The muonic ion pμμ with rounded masses: bounding the angular correlation from both sides by a moment bootstrap

Particles 1, 2 and 3 move with masses 1, 1 and 9 and charges −1, −1 and 1, and their centre of mass is at rest. The distances of 1 and 2 from 3 are a and b, and from each other u. Throughout, ∇² stands for Σ∇ᵢ²/mᵢ and ∇f·∇g for Σ∇ᵢf·∇ᵢg/mᵢ, summed over the moving particles. E is the ground-state energy. In units with ħ = 1, in which the Coulomb energy of unit charges at unit distance is 1,
  H = −∇²/2 + V, with V = −1/a − 1/b + 1/u.
Take it as known from a trial state that E ≤ −0.47252. The trial state's other means are not bounds, however. The task is to bound the angular correlation in the exact state, without a basis set.

The configurations are |a − b| ≤ u ≤ a + b. The cosines of the triangle's angles at 1, 2 and 3 are c₁ = (a² + u² − b²)/(2au), c₂ = (b² + u² − a²)/(2bu) and c = (a² + b² − u²)/(2ab). The lowest state is unique and has no nodes, so it is a function of a, b and u that is symmetric in a and b. With Δ = ∇²,
  |∇a|² = 10/9, |∇b|² = 10/9, |∇u|² = 2, ∇a·∇b = c/9, ∇a·∇u = c₁, ∇b·∇u = c₂, Δa = 20/(9a), Δb = 20/(9b), Δu = 4/u.
The quantity to bound is the mean of O = c. In the trial state, which comes from a large variational calculation, this mean is about −0.078 (computed).

Let ψ be the lowest state, ⟨X⟩ the mean of X with weight |ψ|², and g = ∇ ln ψ. For any function f, ⟨f(H − E)⟩ = 0, which after integrating by parts reads
  ⟨f|g|²/2 + f(V − E) − Δf/4⟩ = 0.
For any vector field Y, integrating by parts gives
  ⟨Y·g + div Y/2⟩ = 0,
where div(h∇v) = ∇h·∇v + hΔv. Here Y and ∇f must stay bounded near the charges, have no jumps, and grow at most like a power, so that no boundary term is left. The bootstrap keeps a few of these identities, forgets that they come from a wave function, and allows any probability distribution of the configuration and of g that satisfies them. The bound is the most extreme mean of any allowed distribution. An identity that this distribution already satisfies can't improve it alone. One that it violates may not either, if other distributions tie with it. To prove a bound, add the identities with multipliers, so that f and Y become sums, and κ multiplies the virial theorem, ⟨|g|²/2 − V′/2⟩ = 0, where V′ is the derivative of V with respect to a dilation, which multiplies each term by its degree in length. Completing the square in g gives
  ⟨f(V − E) − κV′/2 − Δf/4 + div Y/2 − |Y|²/(2(f + κ))⟩ ≤ 0, provided that f ≥ 0 and f + κ ≥ 0.
As f ≥ 0, this stays true with E raised to −0.47252. Call the function in these brackets U. Then if O + U ≥ C everywhere, ⟨O⟩ ≥ C, and if O − U ≤ C everywhere, ⟨O⟩ ≤ C. “Proved” means that this was verified rigorously for all configurations by Bernstein subdivision. Proved bounds are rounded outwards. Limits are for ε → 0⁺, and a vanishing probability can still add to a mean that is large there. The distributions are rounded, so they meet even the kept identities only to within about 3% of their terms.

Each round scans a list of 25 simple identities for single additions, taking each f with its matching Y. It also looks for groups, by adding all the identities up to some degree and, if they gain, dropping the least useful in turn. It sets aside additions that gain too little, are numerically doubtful, or would bring more than 8 new identities or 18 in all. Of the rest it keeps the one with the largest estimate of ln(old gap/new gap)/(n + 1), even if another has a better bound. Here n is the number of identities added, and the gap is to the trial state's mean of O. Any other additions shown are picked afterwards, and only if their bounds are worse and don't nearly tie. The tests on the distributions also come afterwards, and play no part in the choice.

First the lower bound. Start with (1) and (2):
  (1) f = 1: ⟨|g|²⟩/2 − ⟨1/a⟩ − ⟨1/b⟩ + ⟨1/u⟩ − E = 0.
  (2) Y = ∇a + ∇b: ⟨∇a·g⟩ + ⟨∇b·g⟩ + 10⟨1/a⟩/9 + 10⟨1/b⟩/9 = 0.
These alone give nothing beyond the range of O itself (computed).

Round 1. Some of the candidate identities:
  (3) f = a + b: ⟨(a + b)|g|²⟩/2 − 5⟨1/a⟩/9 − 5⟨1/b⟩/9 − 2 − ⟨a/b⟩ + ⟨a/u⟩ − ⟨b/a⟩ + ⟨b/u⟩ − E⟨a + b⟩ = 0.
  (4) Y = a∇b + b∇a: ⟨b∇a·g⟩ + ⟨a∇b·g⟩ + 10⟨a/b⟩/9 + 10⟨b/a⟩/9 + ⟨c⟩/9 = 0.
  (5) Y = a∇a + b∇b: ⟨a∇a·g⟩ + ⟨b∇b·g⟩ + 10/3 = 0.
  (6) Y = ∇u: ⟨∇u·g⟩ + 2⟨1/u⟩ = 0.
  (7) The virial theorem, from ⟨[H, G]⟩ = 0 for the generator G of dilations: ⟨|g|²⟩/2 − ⟨1/a⟩/2 − ⟨1/b⟩/2 + ⟨1/u⟩/2 = 0.
Adding identities to those kept so far would give (computed):
  (3), (4) and (5): no gain (meaning under about 1% of what is left to gain)
  (6): ⟨O⟩ ≥ −0.42
  (7): no gain
Keep (6). With f = 1.888 and Y = 1.7∇a + 1.7∇b − 0.92∇u, ⟨O⟩ ≥ −0.44 is proved.
One more round was tried, but did not end in a better proved bound.

Now the upper bound. Start with (1) and (2).
These alone give nothing beyond the range of O itself (computed).

Round 1. Some of the candidate identities:
  (8) f = u: ⟨u|g|²⟩/2 − ⟨1/u⟩ + 1 − ⟨u/a⟩ − ⟨u/b⟩ − E⟨u⟩ = 0.
Adding identities to those kept so far would give (computed):
  (7): no gain
  (3), (4), (6) and (8): ⟨O⟩ ≤ 0.48
  (3), (4) and (5): no gain
  (6): no gain
Keep (3), (4), (6) and (8). Leaving one of them out would give, for example (computed):
  (3), (4) and (6) alone: ⟨O⟩ ≤ 0.59
  (3), (4) and (8) alone: no gain
With f = 0.2 + 0.49a + 0.49b + 0.161u and Y = (0.5 + 0.6b)∇a + (0.5 + 0.6a)∇b + 0.7∇u, ⟨O⟩ ≤ 0.51 is proved.
The allowed distribution with the largest ⟨O⟩ is about this one (computed), which no wave function has:
  probability 0.56 at a = 1.93, b = 0.99, u = 2.11 (86° apart as seen from 3), with g = −0.555∇a − 0.841∇b − 0.355∇u
  probability 0.44 at a = 6.6, b = 0.7, u = 5.9 (in line on the same side of 3), with g = −0.19∇a − 0.944∇b − 0.15∇u
  probability 1.3ε at a = 1/ε + 50, b = 50, u = 1/ε + 100 (particle 1 far away, in line on opposite sides of 3), with g = −0.922∇b
  probability 0.34ε² at a = 1/ε² + 1/ε, b = 1/ε², u = 1/ε (both far away, in line on the same side of 3), with g = −0.612∇a − 0.612∇b

Round 2. Some of the candidate identities, tested on this distribution with E = −0.47252:
  (9) Y = a∇u + b∇u: ⟨(a + b)∇u·g⟩ + ⟨c₁ + c₂⟩/2 + 2⟨a/u⟩ + 2⟨b/u⟩ = 0.
    Here the left side is −2.27 + 0.36 + 2.01 + 0.63 ≈ 0.73.
  (5) as above.
    Here the left side is −2.49 − 1.14 + 3.33 ≈ −0.30.
  (7) as above.
    Here the left side is 0.750 − 0.178 − 0.597 + 0.170 ≈ 0.145.
  (10) Y = u∇u: ⟨u∇u·g⟩ + 3 = 0.
    Here the left side is −1.84 + 3.00 ≈ 1.16.
  (11) f = u²: ⟨u²|g|²⟩/2 − 3 − ⟨u²/a⟩ − ⟨u²/b⟩ + ⟨u⟩ − E⟨u²⟩ = 0.
    Here the left side tends to +∞.
  (12) Y = u²∇u: ⟨u²∇u·g⟩ + 4⟨u⟩ = 0.
    Here the left side tends to −∞.
  (13) f = au + bu: ⟨(au + bu)|g|²⟩/2 − ⟨c₁ + c₂⟩/2 − ⟨a/u⟩ − 5⟨u/a⟩/9 − ⟨b/u⟩ − 5⟨u/b⟩/9 + ⟨a⟩ − ⟨au/b⟩ − ⟨bu/a⟩ + ⟨b⟩ − 2⟨u⟩ − E⟨au + bu⟩ = 0.
    Here the left side tends to +∞.
  (14) f = a² + b²: ⟨(a² + b²)|g|²⟩/2 − 10/3 − ⟨a²/b⟩ + ⟨a²/u⟩ − ⟨a⟩ − ⟨b²/a⟩ + ⟨b²/u⟩ − ⟨b⟩ − E⟨a² + b²⟩ = 0.
    Here the left side tends to +∞.
  (15) Y = a²∇b + b²∇a: ⟨b²∇a·g⟩ + ⟨a²∇b·g⟩ + 10⟨a²/b⟩/9 + 10⟨b²/a⟩/9 + ⟨ac⟩/9 + ⟨bc⟩/9 = 0.
    Here the left side tends to −∞.
Adding identities to those kept so far would give (computed):
  (9): no gain
  (5): no gain
  (7): ⟨O⟩ ≤ 0.45
  (5), (7), (10), (11), (12), (13), (14) and (15): ⟨O⟩ ≤ 0.27
  (10): ⟨O⟩ ≤ 0.46
Keep (5), (7), (10), (11), (12), (13), (14) and (15). Leaving one of them out would give, for example (computed):
  (5), (10), (11), (12), (13), (14) and (15) alone: ⟨O⟩ ≤ 0.31
With f = 0.5a + 0.5b + 0.6u + 0.097a² + 0.005au + 0.097b² + 0.005bu − 0.0243u², Y = (0.7 + 0.2a + b + 0.07b²)∇a + (0.7 + a + 0.2b + 0.07a²)∇b + (0.07 + 0.14u − 0.0018u²)∇u and κ = 1, ⟨O⟩ ≤ 0.28 is proved.
The allowed distribution with the largest ⟨O⟩ is about this one (computed), which no wave function has:
  probability 0.887 at a = 3.71, b = 1.48, u = 3.48 (70° apart as seen from 3), with g = −0.438∇a − 0.807∇b − 0.076∇u
  probability 0.077 at a = 12.685, b = 0.885, u = 13.57 (in line on opposite sides of 3), with g = −0.15∇a − 0.885∇b − 0.058∇u
  probability 0.036 at a = 1.7, b = 0.1, u = 1.6 (in line on the same side of 3), with g = −0.369∇a − 0.848∇b − 0.094∇u
  probability 4.8ε² at a = 1/ε + 0.5, b = 0.5, u = 1/ε (particle 1 far away, in line on the same side of 3), with g = −0.901∇b + 0.023∇u
  probability 4.7ε⁴ at a = 1/ε² + 1/ε, b = 1/ε, u = 1/ε² (both far away, in line on the same side of 3), with g = −0.901∇b + 0.023∇u
  probability 1.6ε² at a = 1.25/ε, b = 0.25/ε, u = 1.5/ε (both far away, in line on opposite sides of 3), with g = −0.038∇a − 0.958∇b + 0.035∇u
  probability 0.018ε² at a = ε + ε², b = ε, u = ε² (both at 3, in line on the same side of 3), with g = −0.7∇a − 0.7∇b − 0.07∇u

Round 3. Some of the candidate identities, tested on this distribution with E = −0.47252:
  (9) as above.
    Here the left side is −3.93 + 0.51 + 2.11 + 0.77 ≈ −0.54.
  (16) Y = a²∇u + b²∇u: ⟨(a² + b²)∇u·g⟩ + 2⟨a²/u⟩ + 2⟨b²/u⟩ + ⟨ac₁⟩ + ⟨bc₂⟩ = 0.
    Here the left side is −16.1 + 9.0 + 1.1 + 4.1 + 0.1 ≈ −1.8.
  (17) f = ab: ⟨ab|g|²⟩/2 − 5⟨a/b⟩/9 − 5⟨b/a⟩/9 − ⟨a⟩ + ⟨ab/u⟩ − ⟨b⟩ − ⟨c⟩/18 − E⟨ab⟩ = 0.
    Here the left side is 3.21 − 2.19 − 0.20 − 4.33 + 1.47 − 1.38 − 0.01 + 2.95 ≈ −0.48.
  (18) Y = u∇a + u∇b: ⟨u∇a·g⟩ + ⟨u∇b·g⟩ + ⟨c₁ + c₂⟩/2 + 10⟨u/a⟩/9 + 10⟨u/b⟩/9 = 0.
    Here the left side is −1.98 − 3.95 + 0.51 + 1.05 + 4.27 ≈ −0.10.
  (19) Y = ab∇a + ab∇b: ⟨ab∇a·g⟩ + ⟨ab∇b·g⟩ + ⟨a(30 + c)⟩/18 + ⟨b(30 + c)⟩/18 = 0.
    Here the left side is −2.93 − 5.87 + 7.23 + 2.33 ≈ 0.76.
Adding identities to those kept so far would give (computed):
  (9), (16) and (17): ⟨O⟩ ≤ 0.15
  (18): ⟨O⟩ ≤ 0.26
  (19): ⟨O⟩ ≤ 0.24
Keep (9), (16) and (17). Leaving one of them out would give, for example (computed):
  (9) and (17) alone: ⟨O⟩ ≤ 0.19
  (9) and (16) alone: ⟨O⟩ ≤ 0.18
With f = 0.005 + 0.64a + 0.64b + 0.48u + 0.121a² − 0.07ab + 0.05au + 0.121b² + 0.05bu − 0.05989u², Y = (0.73 + 0.3a + b + 0.1b²)∇a + (0.73 + a + 0.3b + 0.1a²)∇b + (0.09 − 0.28a − 0.28b + 0.45u + 0.02a² + 0.02b² − 0.0227u²)∇u and κ = 0.9, ⟨O⟩ ≤ 0.16 is proved.
One more round was tried, but did not end in a better proved bound.

Together, −0.44 ≤ ⟨O⟩ ≤ 0.16.